LiHe₃⁸⁺ as a triangle with a tail, lowest π state: a lower bound from the local energy of a combination of Slater functions

An electron moves around these fixed nuclei, with positions (x, y, z) in bohr:
  1: charge 3 at (0.4, 0, 0)
  2: charge 2 at (−2.72, 1.8, 0)
  3: charge 2 at (−2.72, −1.8, 0)
  4: charge 2 at (4.08, 0, 0)
E is the lowest level that is odd in z. In atomic units, without the constant repulsion between the nuclei, H = −∇²/2 + V, where V is the sum over the nuclei of −(charge)/(distance from the nucleus). The lowest such state is χ = z times a positive function, as it has no nodes beyond those that its symmetry forces. Since ∇²χ = 0, ∇²(χf) = χΔf, where Δf = ∇²f + 2∇χ·∇f/χ.
A variational calculation with many Gaussians gives E ≈ −2.720 (computed). The task is to prove a lower bound without a basis set.

Terms that are alike share a coefficient, and are written as sums:
  Σ is over all the nuclei
  Σ_A is over nucleus 1
  Σ_C is over nucleus 4
  Σ_K is over the pairs (1, 2) and (1, 3), 3.6 apart
  Σ_L is over the pair (2, 3), 3.6 apart
  Σ_M is over the pair (1, 4), 3.7 apart
Inside a sum, a is the electron's distance from the first nucleus and b from the second. So |∇a| = 1 and Δa = 4/a, and c = ∇a·∇b is the cosine of the angle between the directions to the two nuclei. Also r² = x² + y² + z².

For a positive function P, which may have cusps but no kink across a surface, the local energy of φ = χP is
  W = Hφ/φ = V − ΔP/(2P).
For any state ψ of this symmetry, integration by parts gives ⟨ψ|H − W|ψ⟩ = ∫|∇ψ − ψ∇φ/φ|²/2 ≥ 0, so E ≥ inf W (Barta's inequality). If P is a linear combination of fixed functions, W ≥ a given bound is one linear constraint on the coefficients for each point, so the best bound comes from linear programs, and needs no integrals. Only a few constraints are active. Adding a multiple of f to P changes W at the rate ((V − W)f − Δf/2)/P. The sum of these rates, weighted by the active constraints' Lagrange multipliers, is the rate at which the best bound starts to change, so it gives the coefficient's sign. The exception is an f that outgrows P far away, as a negative coefficient would then make P negative. Limits are for ε → 0⁺. Where W diverges, the constraint is that its leading coefficient is not negative, and the rates are those of that coefficient. The rates use the printed coefficients. Multipliers and optimized values are only computed. The multipliers add up to 1, apart from those where W diverges, and negligible ones are left out. “Proved” means that P > 0 and W ≥ the bound were verified for all configurations by interval arithmetic on boxes, with 1/r as a coordinate far away, and with each pole bounded through its coefficient. Proved bounds are rounded down, and the gaps and their percentages come from the bounds and E as printed.

Far away, W tends to −k²/2 if P falls off as exp(−kr), so the bound can only approach E if k ≤ √(−2E) ≈ 2.33. Start with equal orbitals on all the nuclei, P = Σ(exp(−2.1a)). At a nucleus, W has a pole with coefficient 4.2/P minus the charge. For one nucleus of each kind:
  nucleus 1: P ≈ 1.001, coefficient 1.196
  nucleus 2: P ≈ 1.001, coefficient 2.196
  nucleus 4: P ≈ 1.000, coefficient 2.200
No pole is negative, and E ≥ −3.93 is proved, which leaves a gap of 1.2 to the computed E. W is lowest at (−1.5, 0, 0), 1.9 from nucleus 1, which is constraint (1).

Each new term comes from a scan of simple ones, with exponents and constants sized from the variational calculation. Every candidate in turn is added, with all the coefficients roughly optimized, and is set aside if that fails or makes them very large. One of the rest is picked by how close its bound comes to the computed E, with a penalty for a long formula. The other candidates shown are sampled afterwards, favouring those that gain, but leaving out any that beat it or nearly tie. Pairs of the candidates shown are tried too, though some may be skipped. A pair is kept only if it looks clearly better than those tried that include the term picked and have no tiny coefficient. The search also tries dropping a term that it added earlier. These tries are reported only when they are adopted.

Round 1. About 100 candidates are tried for a term βf, including these:
  f = Σ_M((a² − b²) exp(−3a)), Δf = Σ_M((−24a + 12b²/a + 9a² − 9b² + 12bc) exp(−3a)).
  f = Σ_A(a³ exp(−2.1a)), Δf = Σ_A((18a − 21a² + 4.41a³) exp(−2.1a)). It outgrows P far away, so β ≥ 0.
  f = Σ_M(ab exp(−1.5a − 1.5b)), Δf = Σ_M((4a/b + 4b/a − 9a − 9b + 2c + 4.5ab − 3ac − 3bc + 4.5abc) exp(−1.5a − 1.5b)).
  f = Σ_K(exp(−1.05a − 1.05b)/(a + b)), Δf = Σ_K((−4.2/(a(a + b)) − 4.2/(b(a + b)) + 2.205(1 + c)/(a + b) − 4/(a(a + b)²) − 4/(b(a + b)²) + 4.2(1 + c)/(a + b)² + 4(1 + c)/(a + b)³) exp(−1.05a − 1.05b)).
  f = Σ_A(exp(−3a)), Δf = Σ_A((9 − 12/a) exp(−3a)).
  f = Σ_K(ab exp(−1.05a − 1.05b)), Δf = Σ_K((4a/b + 4b/a − 2.1a(3 + c) − 2.1b(3 + c) + 2c + 2.205ab(1 + c)) exp(−1.05a − 1.05b)). It outgrows P far away, so β ≥ 0.
With all the coefficients optimized again:
  f | rate at (1) | best β | bound
  Σ_M((a² − b²) exp(−3a)) | 0.93 | 0.029 | −3.89
  Σ_A(a³ exp(−2.1a)) | 3.1 | 0.21 | −3.53
  Σ_M(ab exp(−1.5a − 1.5b)) | −0.0030 | no gain (meaning under about 1% of what is left to gain)
  Σ_K(exp(−1.05a − 1.05b)/(a + b)) | 0.34 | 2.4 | −3.43
  Σ_A(exp(−3a)) | −0.10 | −0.40 | −3.88
  Σ_K(ab exp(−1.05a − 1.05b)) | 3.9 | 0.91 | −3.40
Keep Σ_K(ab exp(−1.05a − 1.05b)), so that P = Σ(exp(−2.1a)) + β Σ_K(ab exp(−1.05a − 1.05b)).
With β = 0.9, E ≥ −3.4 is proved, which leaves a gap of 0.68.
At the optimum, the active constraints are:
  (1) (2.2, 0, 0), 1.8 from nucleus 1: multiplier 0.96
  (2) (−0.5, 0, 0), 0.90 from nucleus 1: multiplier 0.04

Round 2. About 100 candidates are tried for a term γf, including these:
  f = Σ_K(exp(−2.1b)/(1 + a)), Δf = Σ_K((−8.4/(b(1 + a)) + 4.41/(1 + a) − 4/(a(1 + a)²) + 4.2c/(1 + a)² + 2/(1 + a)³) exp(−2.1b)).
  f = x² exp(−3√(2 + r²)), Δf = (2 + 9r²x²/(2 + r²) + 3r²x²/((2 + r²)√(2 + r²)) − 27x²/√(2 + r²)) exp(−3√(2 + r²)).
  f = Σ_K(exp(−2.1b)/(5 + a)), Δf = Σ_K((−8.4/(b(5 + a)) + 4.41/(5 + a) − 4/(a(5 + a)²) + 4.2c/(5 + a)² + 2/(5 + a)³) exp(−2.1b)).
  f = x² exp(−3√(5 + r²)), Δf = (2 + 9r²x²/(5 + r²) + 3r²x²/((5 + r²)√(5 + r²)) − 27x²/√(5 + r²)) exp(−3√(5 + r²)).
With all the coefficients optimized again:
  f | rates at (1), (2) | weighted sum | best γ | bound
  Σ_K(exp(−2.1b)/(1 + a)) | −0.00044, −0.0080 | −0.00074 | no gain
  x² exp(−3√(2 + r²)) | 0.046, 0.030 | 0.045 | 4.1 | −3.23
  Σ_K(exp(−2.1b)/(5 + a)) | −0.00015, −0.0064 | −0.0004 | no gain
  x² exp(−3√(5 + r²)) | 0.012, −0.00013 | 0.012 | 18 | −3.20
Keep x² exp(−3√(5 + r²)), so that P = Σ(exp(−2.1a)) + β Σ_K(ab exp(−1.05a − 1.05b)) + γx² exp(−3√(5 + r²)).
With γ = 20 and β = 0.4, E ≥ −3.22 is proved, which leaves a gap of 0.50.
At the optimum, the active constraints are:
  (1) (−0.475, 0.849, 0.002), 1.2 from nucleus 1: multiplier 0.92
  (2) (2.3, 0, 0), 1.8 from nucleus 4: multiplier 0.08

Round 3. About 100 candidates are tried for a term δf, including these:
  f = Σ_A(a² exp(−3a)), Δf = Σ_A((10 − 24a + 9a²) exp(−3a)).
  f = Σ_L(ab exp(−1.5a − 1.5b)), Δf = Σ_L((4a/b + 4b/a − 9a − 9b + 2c + 4.5ab − 3ac − 3bc + 4.5abc) exp(−1.5a − 1.5b)).
  f = Σ_C(a exp(−3a)), Δf = Σ_C((4/a − 18 + 9a) exp(−3a)).
  f = Σ_A(a exp(−2.1a)), Δf = Σ_A((4/a − 12.6 + 4.41a) exp(−2.1a)).
  f = Σ_K(exp(−1.68a − 0.42b)), Δf = Σ_K((−6.72/a − 1.68/b + 0.1764(17 + 8c)) exp(−1.68a − 0.42b)).
  f = Σ_K(exp(−2.1a)/(1 + b)), Δf = Σ_K((−8.4/(a(1 + b)) + 4.41/(1 + b) − 4/(b(1 + b)²) + 4.2c/(1 + b)² + 2/(1 + b)³) exp(−2.1a)).
With all the coefficients optimized again:
  f | rates at (1), (2) | weighted sum | best δ | bound
  Σ_A(a² exp(−3a)) | 0.28, 0.036 | 0.26 | 0.70 | −3.08
  Σ_L(ab exp(−1.5a − 1.5b)) | −0.010, −0.00014 | −0.0092 | no gain
  Σ_C(a exp(−3a)) | −0.00013, −0.055 | −0.0045 | no gain
  Σ_A(a exp(−2.1a)) | 0.40, 0.19 | 0.38 | 0.52 | −3.10
  Σ_K(exp(−1.68a − 0.42b)) | 0.53, −0.083 | 0.48 | 4.6 | −3.02
  Σ_K(exp(−2.1a)/(1 + b)) | 0.19, −0.059 | 0.17 | 4.5 | −3.10
Keep Σ_K(exp(−1.68a − 0.42b)), so that P = Σ(exp(−2.1a)) + β Σ_K(ab exp(−1.05a − 1.05b)) + γx² exp(−3√(5 + r²)) + δ Σ_K(exp(−1.68a − 0.42b)).
With δ = 5, γ = 180 and β = 1.3, E ≥ −3.02 is proved, which leaves a gap of 0.30.
At the optimum, the active constraints are:
  (1) (0.1, 0, 1.4), 1.4 from nucleus 1: multiplier 0.51
  (2) (2.56, 0, 0), 1.5 from nucleus 4: multiplier 0.49

Round 4. So far k = 2.1. Try other values in P = Σ(exp(−ka)) + β Σ_K(ab exp(−0.5ka − 0.5kb)) + γx² exp(−3√(5 + r²)) + δ Σ_K(exp(−0.8ka − 0.2kb)), optimizing the coefficients for each:
  k = 1.6: −3.039
  k = 1.8: −2.984
  k = 2: −2.986
  k = 2.1: −3.018
  k = 2.3: −3.105
Keep k = 1.8, so that P = Σ(exp(−1.8a)) + β Σ_K(ab exp(−0.9a − 0.9b)) + γx² exp(−3√(5 + r²)) + δ Σ_K(exp(−1.44a − 0.36b)).
With δ = 1.7, γ = 80 and β = 0.4, E ≥ −3 is proved, which leaves a gap of 0.28.

Round 5. About 100 candidates are tried for a term ηf, including these:
  f = exp(−3√(5 + r²)), Δf = (9r²/(5 + r²) + 3r²/((5 + r²)√(5 + r²)) − 15/√(5 + r²)) exp(−3√(5 + r²)).
  f = exp(−1.8√(5 + r²)), Δf = (3.24r²/(5 + r²) + 1.8r²/((5 + r²)√(5 + r²)) − 9/√(5 + r²)) exp(−1.8√(5 + r²)).
  f = exp(−3√(2 + r²)), Δf = (9r²/(2 + r²) + 3r²/((2 + r²)√(2 + r²)) − 15/√(2 + r²)) exp(−3√(2 + r²)).
  f = Σ_L(exp(−0.9a − 0.9b)/(a + b)), Δf = Σ_L((−3.6/(a(a + b)) − 3.6/(b(a + b)) + 1.62(1 + c)/(a + b) − 4/(a(a + b)²) − 4/(b(a + b)²) + 3.6(1 + c)/(a + b)² + 4(1 + c)/(a + b)³) exp(−0.9a − 0.9b)).
With all the coefficients optimized again:
  f | best η | bound
  exp(−3√(5 + r²)) | −81 | −2.977
  exp(−1.8√(5 + r²)) | −6.8 | −2.959
  exp(−3√(2 + r²)) | no gain
  Σ_L(exp(−0.9a − 0.9b)/(a + b)) | 1.1 | −2.914
Keep Σ_L(exp(−0.9a − 0.9b)/(a + b)), so that P = Σ(exp(−1.8a)) + β Σ_K(ab exp(−0.9a − 0.9b)) + γx² exp(−3√(5 + r²)) + δ Σ_K(exp(−1.44a − 0.36b)) + η Σ_L(exp(−0.9a − 0.9b)/(a + b)).
With η = 2, δ = 3, γ = 150 and β = 0.01, E ≥ −2.915 is proved, which leaves a gap of 0.20.

Round 6. The term Σ_K(ab exp(−0.9a − 0.9b)) now adds little, as the others alone can reach −2.914.
Drop it, so that P = Σ(exp(−1.8a)) + γx² exp(−3√(5 + r²)) + δ Σ_K(exp(−1.44a − 0.36b)) + η Σ_L(exp(−0.9a − 0.9b)/(a + b)).
With η = 2, δ = 3 and γ = 150, E ≥ −2.915 is proved, which leaves a gap of 0.20.

Round 7. About 100 candidates are tried for a term βf, including these:
  f = z² exp(−3√(2 + r²)), Δf = (6 + 9r²z²/(2 + r²) + 3r²z²/((2 + r²)√(2 + r²)) − 27z²/√(2 + r²)) exp(−3√(2 + r²)).
  f = Σ_M(exp(−1.5a − 1.5b)), Δf = Σ_M((−6/a − 6/b + 4.5 + 4.5c) exp(−1.5a − 1.5b)).
  f = Σ_M(exp(−0.9a − 0.9b)), Δf = Σ_M((−3.6/a − 3.6/b + 1.62(1 + c)) exp(−0.9a − 0.9b)).
  f = Σ_M(exp(−1.44a − 0.36b)), Δf = Σ_M((−5.76/a − 1.44/b + 0.1296(17 + 8c)) exp(−1.44a − 0.36b)).
With all the coefficients optimized again:
  f | best β | bound
  z² exp(−3√(2 + r²)) | 0.31 | −2.910
  Σ_M(exp(−1.5a − 1.5b)) | 14 | −2.812
  Σ_M(exp(−0.9a − 0.9b)) | 0.54 | −2.843
  Σ_M(exp(−1.44a − 0.36b)) | 1.8 | −2.821
Keep Σ_M(exp(−1.5a − 1.5b)), so that P = Σ(exp(−1.8a)) + γx² exp(−3√(5 + r²)) + δ Σ_K(exp(−1.44a − 0.36b)) + η Σ_L(exp(−0.9a − 0.9b)/(a + b)) + β Σ_M(exp(−1.5a − 1.5b)).
With β = 14, η = 5, δ = 3.6 and γ = 70, E ≥ −2.814 is proved, which leaves a gap of 0.094.
At the optimum, the active constraints are:
  (1) (2.36, 2.02, 0.01), 2.7 from nucleus 4: multiplier 0.59
  (2) (0.2, 0, 1.5), 1.5 from nucleus 1: multiplier 0.35
  (3) (0.9, 0, 0), 0.50 from nucleus 1: multiplier 0.04
  (4) (−2.3, 0, 1.4), 2.3 from nuclei 2 and 3: multiplier 0.02

Round 8. About 100 candidates are tried for a term ζf, including these:
  f = Σ_M(b exp(−1.8a)), Δf = Σ_M((4/b − 7.2b/a + 3.24b − 3.6c) exp(−1.8a)). It outgrows P far away, so ζ ≥ 0.
  f = Σ_M(exp(−1.8a − 0.9b)), Δf = Σ_M((−7.2/a − 3.6/b + 4.05 + 3.24c) exp(−1.8a − 0.9b)).
  f = Σ_K(exp(−1.8a − 0.9b)), Δf = Σ_K((−7.2/a − 3.6/b + 4.05 + 3.24c) exp(−1.8a − 0.9b)).
  f = Σ_K(b² exp(−1.8a)), Δf = Σ_K((10 − 7.2b²/a + 3.24b² − 7.2bc) exp(−1.8a)). It outgrows P far away, so ζ ≥ 0.
  f = Σ_L((a − b) exp(−1.8a) + (b − a) exp(−1.8b)), Δf = Σ_L((4/a − 4/b − 10.8 + 7.2b/a + 3.24a − 3.24b + 3.6c) exp(−1.8a) + (−4/a + 4/b − 10.8 + 7.2a/b − 3.24a + 3.24b + 3.6c) exp(−1.8b)).
With all the coefficients optimized again:
  f | rates at (1), (2), (3), (4) | weighted sum | best ζ | bound
  Σ_M(b exp(−1.8a)) | −0.117, 0.125, 0.00603, −0.119 | −0.027 | no gain
  Σ_M(exp(−1.8a − 0.9b)) | 0.00096, −0.0039, 0.045, −0.00027 | 0.0010 | no gain
  Σ_K(exp(−1.8a − 0.9b)) | −0.0031, −0.0058, −0.010, −0.0049 | −0.0044 | −0.56 | −2.810
  Σ_K(b² exp(−1.8a)) | 3.6, −0.24, 13, −0.63 | 2.5 | 0.013 | −2.800
  Σ_L((a − b) exp(−1.8a) + (b − a) exp(−1.8b)) | 0.0026, 0.0069, 0.00074, 0.66 | 0.017 | 0.20 | −2.810
Keep Σ_K(b² exp(−1.8a)), so that P = Σ(exp(−1.8a)) + γx² exp(−3√(5 + r²)) + δ Σ_K(exp(−1.44a − 0.36b)) + η Σ_L(exp(−0.9a − 0.9b)/(a + b)) + β Σ_M(exp(−1.5a − 1.5b)) + ζ Σ_K(b² exp(−1.8a)).
With ζ = 0.01, β = 20, η = 6, δ = 5.5 and γ = 90, E ≥ −2.803 is proved, which leaves a gap of 0.083.
At the optimum, the active constraints are:
  (1) (−1.4, 1.4, 0.2), 1.4 from nucleus 2: multiplier 0.46
  (2) (0.2, 0, 1.4), 1.4 from nucleus 1: multiplier 0.44
  (3) (0.86, 0, 0.17), 0.49 from nucleus 1: multiplier 0.09
  (4) (−2.3, 0, 1.5), 2.4 from nuclei 2 and 3: multiplier 0.01

Round 9. About 100 candidates are tried for a term κf, including these:
  f = Σ_M(a² exp(−1.8b)), Δf = Σ_M((10 − 7.2a²/b + 3.24a² − 7.2ac) exp(−1.8b)).
  f = Σ_K(exp(−0.9a − 0.9b)/(a + b)), Δf = Σ_K((−3.6/(a(a + b)) − 3.6/(b(a + b)) + 1.62(1 + c)/(a + b) − 4/(a(a + b)²) − 4/(b(a + b)²) + 3.6(1 + c)/(a + b)² + 4(1 + c)/(a + b)³) exp(−0.9a − 0.9b)).
  f = Σ_K((b − a) exp(−1.8b)), Δf = Σ_K((−4/a + 4/b − 10.8 + 7.2a/b − 3.24a + 3.24b + 3.6c) exp(−1.8b)).
One more from the sample is left out, because its weighted sum of rates is unreliable.
With all the coefficients optimized again:
  f | rates at (1), (2), (3), (4) | weighted sum | best κ | bound
  Σ_M(a² exp(−1.8b)) | −0.00084, −0.0072, −0.012, −0.00040 | −0.0046 | no gain
  Σ_K(exp(−0.9a − 0.9b)/(a + b)) | 0.050, −0.0025, −0.0088, 0.0014 | 0.021 | 12 | −2.780
  Σ_K((b − a) exp(−1.8b)) | 0.71, −0.0068, −0.012, 0.36 | 0.33 | 0.20 | −2.775
Keep Σ_K((b − a) exp(−1.8b)), so that P = Σ(exp(−1.8a)) + γx² exp(−3√(5 + r²)) + δ Σ_K(exp(−1.44a − 0.36b)) + η Σ_L(exp(−0.9a − 0.9b)/(a + b)) + β Σ_M(exp(−1.5a − 1.5b)) + ζ Σ_K(b² exp(−1.8a)) + κ Σ_K((b − a) exp(−1.8b)).
With κ = 0.19, ζ = 0.05, β = 24, η = 10, δ = 9 and γ = 70, E ≥ −2.776 is proved, which leaves a gap of 0.056.

In all, P = Σ(exp(−1.8a)) + 70x² exp(−3√(5 + r²)) + 9 Σ_K(exp(−1.44a − 0.36b)) + 10 Σ_L(exp(−0.9a − 0.9b)/(a + b)) + 24 Σ_M(exp(−1.5a − 1.5b)) + 0.05 Σ_K(b² exp(−1.8a)) + 0.19 Σ_K((b − a) exp(−1.8b))
gives E ≥ −2.776. The gap is 2.1% of the binding energy, −E.